A stack of three layers of electrons and holes

Fermions with the Coulomb interaction fill parallel planes, each with density 1/(πr_s²) and a neutralizing background in that plane, with no tunnelling. In Hartree units, we bound the ground-state energy per particle, ε, for d = 10, 15 and 40.

Layer | Height z | Charge | r_s | Flavours | Mass
1 | 0 | −1 | 40 | 4 | 5
2 | d | 1 | 40 | 2 | 1
3 | 3d | −1 | 30 | 2 | 1

Bounds on ε are rounded outwards (lower ones down, upper ones up). Gaps and the trial's gain come from the printed numbers.

A layer with ν flavours has kinetic energy at least t = 1/(ν m r_s²), and its Fermi sea has the exchange energy −8/(3π√ν r_s). From above, each layer is independently a sea, a polarized sea or a crystal (a polarized determinant of Gaussians on a triangular lattice). Let x be its share of the particles.

Layer | Share x | t | Exchange | Best state | Kinetic | Potential
1 | 9/34 | 0.0000312 | −0.0106 | crystal | 0.000778 | −0.02682
2 | 9/34 | 0.000312 | −0.0150 | crystal | 0.00205 | −0.02602
3 | 16/34 | 0.000556 | −0.0200 | crystal | 0.00308 | −0.03426
So Σxt = 0.00035 and ε ≤ −0.0279.

From below (Onsager, Lieb–Narnhofer), smear each charge of layer i, and its background, over a ball of radius Rᵢ, and let zᵢⱼ be the layers' distances. By Newton's theorem that can only lower repulsion, and leaves attraction alone if Rᵢ + Rⱼ ≤ zᵢⱼ. The smeared energy is positive, once the self-energies 3x/(5R) are added. A sheet's potential is −2πn|z|, so unsmearing the backgrounds costs xᵢ⟨|zᵢⱼ + h − h′| − zᵢⱼ⟩/r_s,j² for each ordered pair of layers, h and h′ being heights in their balls. Within a layer that's 18xR/(35r_s²). For hollow shells 3/5 and 18/35 become 1/2 and 2/3.

d = 10 | 1 | 2 | 3
R | 5.2 | 4.8 | 15.2
R/r_s | 0.13 | 0.12 | 0.51
self-energy | 0.03054 | 0.03309 | 0.01858
own background | 0.00044 | 0.00041 | 0.00409
Opposite charges about touch for 1–2 (5.2 + 4.8 ≤ 10) and 2–3 (4.8 + 15.2 ≤ 20). No two layers' balls overlap. So ε ≥ 0.00035 − 0.08221 − 0.00494, which certifies −0.0868.

d = 15 | 1 | 2 | 3
R | 7.7 | 7.3 | 22.7
R/r_s | 0.19 | 0.18 | 0.76
self-energy | 0.02063 | 0.02176 | 0.01244
own background | 0.00066 | 0.00062 | 0.00610
Opposite charges about touch for 1–2 (7.7 + 7.3 ≤ 15) and 2–3 (7.3 + 22.7 ≤ 30). No two layers' balls overlap. So ε ≥ 0.00035 − 0.05483 − 0.00738, which certifies −0.0619.

d = 40 | 1 | 2 | 3
R | 20 | 20 | 32.4
R/r_s | 0.50 | 0.50 | 1.1
self-energy | 0.00794 | 0.00794 | 0.00871
own background | 0.00170 | 0.00170 | 0.00871
Opposite charges about touch for 1–2 (20 + 20 ≤ 40). No two layers' balls overlap. So ε ≥ 0.00035 − 0.02459 − 0.01211, which certifies −0.0364.

ε ≥ | d = 10 | d = 15 | d = 40
equal shells | −0.1025 (R = 5) | −0.0706 (R = 7.5) | −0.0361 (R = 20)
unequal shells | −0.0746 | −0.0549 | −0.0355
unequal balls | −0.0868 | −0.0619 | −0.0364
best gap/0.0283, the trial's gain over Σxt | 165% | 95% | 27%